A spin-3 Bose gas with collision energies 1, 0, 2, 3: bounds for all particle numbers

N bosons of spin f = 3 share one spatial mode, so each has 7 states. With n_F the number of pairs of total spin F = 0, 2, 4, 6,
H = n₀ + 2 n₄ + 3 n₆.
Bound the ground-state energy E_N for every N, and the energy per pair e = lim 2E_N/N².

Bounds are rounded outwards (lower ones down, upper ones up). Gaps and percentages come from the printed numbers.

The energy per pair is linear in the fractions x_F of pairs with each F, and any condensate bounds it from above. In one Zeeman state the x_F are squared Clebsch–Gordan coefficients, and the energies are about 3 for |3⟩, 2.545 for |2⟩, 1.883 for |1⟩ and 1.909 for |0⟩. The lowest has x = (0, 2/7, 20/77, 5/11). Among all superpositions of two Zeeman states, the following have the two lowest interior minima. The state √p |3⟩ + √(1 − p) |−3⟩ has 3 p² + 3 (1 − p)² + (81/77) p(1 − p), which is 543/308 ≤ 1.763 at p = 1/2. The state √p |3⟩ + √(1 − p) |−2⟩ has 3 p² + (28/11) (1 − p)² + (127/77) p(1 − p), which is 6599/3696 ≤ 1.786 at p = 53/120. A search over all 7 amplitudes finds nothing below the best of these, so e ≤ 1.763, with x ≈ (0.143, 0.298, 0.058, 0.501).

For k = 1, …, 6, the rank-k multipole's square, N + 2 Σ R_k(F) n_F with the 6j symbol R_k(F) = 7{3 3 F; 3 3 k}, isn't negative. So G_k = Σ R_k(F) x_F ≥ −1/(N − 1), which tends to 0. Minimizing over the x_F under such conditions bounds e from below. Start from e ≥ 0 at x₂ = 1, and each time impose the violated one that gains most.
1. G₁ = (−12 x₀ − 9 x₂ − 2 x₄ + 9 x₆)/12 is −0.75 there. Imposing G₁ ≥ 0 gives e ≥ 1.500, at x₂ = 1/2 and x₆ = 1/2. In its place, G₄ (which was −0.50) would give 0.333.
2. G₄ = (198 x₀ − 99 x₂ + 97 x₄ + 9 x₆)/198 is −5/22 there. Imposing G₄ ≥ 0 gives e ≥ 1.714, at x₀ = 1/7, x₂ = 1/3 and x₆ = 11/21.
All 6 now hold. As Σ x_F = 1,
x₀ + 2 x₄ + 3 x₆ = 12/7 + (58/35) G₁ + (33/35) G₄ + (1/10) x₄,
so for every N, (12/7) N(N − 1) − (13/5) N ≤ 2E_N ≤ (543/308) N(N − 1).

Unrounded, the best condensate has G₁ = 0, G₂ ≈ 0.42, G₃ = 0, G₄ ≈ 0.045, G₅ = 0, G₆ ≈ 0.27. With its energy rounded up to 1.763, the excess of 0.049 over 1.714 comes from the certificate's terms (multiplier times value in the unrounded state), led by (33/35)·0.0455 for G₄ (88%) and (1/10)·0.0584 for x₄ (12%).

Any q of the bosons have at least the q-particle ground energy, so that energy per pair also bounds e. It can be taken for the plain H, or after subtracting the best multiples of the G_k.
q | levels | e ≥, plain | e ≥, with G_k | gap | time
2 | 4 | 0.000 | 1.714 | 16% | <1 ms
3 | 8 | 0.952 | 1.716 | 15% | 80 ms
4 | 18 | 1.123 | 1.717 | 15% | 0.1 s
6 | 58 | 1.342 | 1.719 | 14% | 0.2 s
8 | 151 | 1.477 | 1.721 | 14% | 0.2 s
12 | 676 | 1.579 | 1.723 | 13% | 1 s
Gaps are shares of 29/14 − 1.763, the gain over the mean pair energy. So 1.723 ≤ e ≤ 1.763, with the lower bound from the row q = 12, whose own certificate isn't printed. With the energy capped at that upper bound, the linear program proves that the optimal condensate has a spin per boson, √(12 G₁), of at most 0.60.

At finite N, the bounds on E_N are:
N | ≥ (same certificate) | ≥ (linear program at this N) | ≤ (diagonalization) | ≤ (condensate)
8 | 37.6 | 37.6 | 41.4 | 49.4
9 | 50.0 | 50.0 | 55.0 | 63.5
12 | 97.5 | 97.5 | 104.3 | 116.4
16 | 184.9 | 184.9 | 195.3 | 211.6
24 | 441.9 | 441.9 | 462.8 | 486.6